Anticommutation bounds for the Γ model on a trivalent cage of 1 triangle, 4 quadrilaterals, 1 pentagon and 3 hexagons

With Pauli matrices X, Y, Z on 14 sites, H is the sum of
−YᵢZⱼ − ZᵢYⱼ on i–j = 1–2, 3–4, 5–6, 7–8, 9–10, 11–12, 13–14
−XᵢZⱼ − ZᵢXⱼ on i–j = 1–3, 2–14, 4–5, 6–7, 8–9, 10–11, 12–13
−XᵢYⱼ − YᵢXⱼ on i–j = 1–5, 2–3, 4–9, 6–13, 7–12, 8–11, 10–14
Bound its lowest eigenvalue E₀.

Bounds, including those on the stars' eigenvalues, are rounded outwards (lower ones down, upper ones up). Percentages come from the printed bounds.

The 42 terms alone give E₀ ≥ −42×1 = −42. If strings P anticommute in pairs, (Σ cP)² = Σ c². Split H into such groups, and add up their minima:
  −Y₁Z₂ − X₂Z₁₄ − Y₂X₃ ≥ −√3
  −Z₁Y₂ − X₁Z₃ − Y₁X₅ ≥ −√3
  −Y₃Z₄ − X₄Z₅ − Y₄X₉ ≥ −√3
  −Z₃Y₄ − Z₁X₃ − X₂Y₃ ≥ −√3
  −Y₅Z₆ − X₆Z₇ − Y₆X₁₃ ≥ −√3
  −Z₅Y₆ − Z₄X₅ − X₁Y₅ ≥ −√3
  −Y₇Z₈ − X₈Z₉ − Y₈X₁₁ ≥ −√3
  −Z₇Y₈ − Z₆X₇ − Y₇X₁₂ ≥ −√3
  −Y₉Z₁₀ − X₁₀Z₁₁ − Y₁₀X₁₄ ≥ −√3
  −Z₉Y₁₀ − Z₈X₉ − X₄Y₉ ≥ −√3
  −Y₁₁Z₁₂ − X₁₂Z₁₃ − X₇Y₁₂ ≥ −√3
  −Z₁₁Y₁₂ − Z₁₀X₁₁ − X₈Y₁₁ ≥ −√3
  −Y₁₃Z₁₄ − Z₂X₁₄ − X₁₀Y₁₄ ≥ −√3
  −Z₁₃Y₁₄ − Z₁₂X₁₃ − X₆Y₁₃ ≥ −√3
So E₀ ≥ −14×√3 ≥ −24.249.

Or split H into stars, each with half of each of one site's bonds. Their lowest eigenvalues are at least −1.708 for {1…14}, so E₀ ≥ −23.912.

From above, take a stabilizer state with X₁Y₅ = Y₁X₅ = X₂Y₃ = Y₂X₃ = X₄Y₉ = Y₄X₉ = X₆Y₁₃ = Y₆X₁₃ = X₇Y₁₂ = Y₇X₁₂ = X₈Y₁₁ = Y₈X₁₁ = X₁₀Y₁₄ = Y₁₀X₁₄ = +1. The other 28 terms average 0, as each anticommutes with one of these (Y₁Z₂ with X₁Y₅, Z₁Y₂ with X₁Y₅, Y₃Z₄ with Y₂X₃, Z₃Y₄ with X₂Y₃, Y₅Z₆ with Y₁X₅, Z₅Y₆ with X₁Y₅, Y₇Z₈ with X₇Y₁₂, Z₇Y₈ with X₇Y₁₂, …). So E₀ ≤ −14×1 = −14.

A Lanczos vector on 16,384 states certifies E₀ ≤ −20.75591. Relative to that upper bound, the groups are 17% off, the stars 15% and the stabilizer state 33%. A moment bound minimizes ⟨H⟩ requiring only ⟨O†O⟩ ≥ 0, for O in the span of 1 and:
  the 42 single Paulis (819 moments after symmetry, 0.3 s): E₀ ≥ −41.028, 97.7% off
  the 42 terms, knowing only which anticommute (Lovász): E₀ ≥ −24.249, 17% off
  the terms, with their true products (774 moments, 0.3 s): E₀ ≥ −24.210, 17% off

Uncertified means of each type of term:
term | Lovász | last relaxation | a ground state
YZ | 0.577 | 0.570 | 0.464
ZY | 0.577 | 0.582 | 0.475
XZ | 0.577 | 0.569 | 0.533
ZX | 0.577 | 0.584 | 0.548
XY | 0.577 | 0.569 | 0.464
YX | 0.577 | 0.584 | 0.482